Lattice gas on a chain with the infinite-range repulsion 216/r³, altered at short range

Each site of an infinite chain holds at most one classical particle, and every pair at distance r costs V(r) = 216/r³, except that V(2) = 8 and V(3) = 27. Bound the least energy per site, E₀, over all configurations of density θ = 1/5, 2/7, 2/3 or 3/4.

Bounds, including those on the terms of a sum, are rounded outwards (lower ones down, upper ones up) after allowing for numerical error, so even a round value can move by one in the last place. Gaps come from the printed bounds.

Number the particles along the chain. The distance from one to its k-th successor is an integer with mean k/θ. If a potential U is convex, Jensen's inequality says that it costs least when that distance takes only the two nearest integers. Summing over k gives Hubbard's lower bound.

Here V = 216, 8, 27, 27/8, 1.728, 1, … is not convex, as its second difference is −341/8 at r = 3. The greatest convex U below V differs from it in U(3) = 91/16.

Another bound treats distances below R exactly, by a linear program over the frequencies of R-site windows. The positive tail can be dropped, or kept as a convex potential by extending it linearly inwards. For R = 4 the extension is 8.316, 6.669 and 5.022 at r = 1, 2 and 3, which leaves 207.684, 1.331 and 21.978 for the windows. Hubbard's bound on the convex part is then added to theirs.

At θ = 1/5, k = 1 costs at least U(5) = 1.728 per particle. Each further step in k adds 5 to the distances, and all those terms add at least 0.34915. The sum, times θ, gives E₀ ≥ 0.41543. Particles at ⌊k/θ⌋ repeat 10000 and have just these distances, at all of which U = V, so they are a ground state, and the same series, rounded up, gives E₀ ≤ 0.41544.

At θ = 2/7, k = 1 to 2 cost at least (U(3) + U(4))/2 ≥ 4.5312 and U(7) ≥ 0.6297 per particle. Each further 2 in k adds 7 to the distances, and all those terms add at least 0.3910. The sum, times θ, gives E₀ ≥ 1.5862. The most even pattern, 1001000 repeated, has E ≤ 4.6310. Repeating 10100010001000 does better, with E ≤ 1.6110. So Hubbard's bound leaves a gap of 1.5% of that energy. The table gives the lower bounds from windows, with their gaps.

R | tail dropped | tail kept
4 | 0.5714 (65%) | 1.5862 (1.5%)
6 | 1.2946 (20%) | 1.5862 (1.5%)
8 | 1.4374 (11%) | 1.6094 (0.099%)
10 | 1.4977 (7.0%) | 1.6094 (0.099%)

So 1.6094 ≤ E₀ ≤ 1.6110.

At θ = 2/3, k = 1 to 2 cost at least (U(1) + U(2))/2 = 112 and U(3) ≥ 5.687 per particle. Each further 2 in k adds 3 to the distances, and all those terms add at least 5.130. The sum, times θ, gives E₀ ≥ 81.878. The most even pattern, 110 repeated, has E ≤ 96.087. Repeating 111010 does better, with E ≤ 88.992. So Hubbard's bound leaves a gap of 8.0%.

R | tail dropped | tail kept
4 | 85.000 (4.5%) | 88.982 (0.011%)
6 | 87.263 (1.9%) | 88.982 (0.011%)
8 | 88.140 (0.96%) | 88.982 (0.011%)
10 | 88.449 (0.61%) | 88.990 (0.0022%)

So 88.990 ≤ E₀ ≤ 88.992.

At θ = 3/4, k = 1 to 3 cost at least (2U(1) + U(2))/3 ≥ 146.6666, (U(2) + 2U(3))/3 ≥ 6.4583 and U(4) = 3.375 per particle. Each further 3 in k adds 4 to the distances, and all those terms add at least 3.7401. The sum, times θ, gives E₀ ≥ 120.18. The most even pattern, 1110 repeated, has E ≤ 130.84. No period of up to 18 sites does better. So Hubbard's bound leaves a gap of 8.1%.

R | tail dropped | tail kept
4 | 125.50 (4.1%) | 130.83 (0.0076%)
6 | 128.89 (1.5%) | 130.83 (0.0076%)
8 | 129.71 (0.86%) | 130.83 (0.0076%)
10 | 130.17 (0.51%) | 130.83 (0.0076%)

So 130.83 ≤ E₀ ≤ 130.84, which meet to within rounding.

The linear programs took 0.4 s.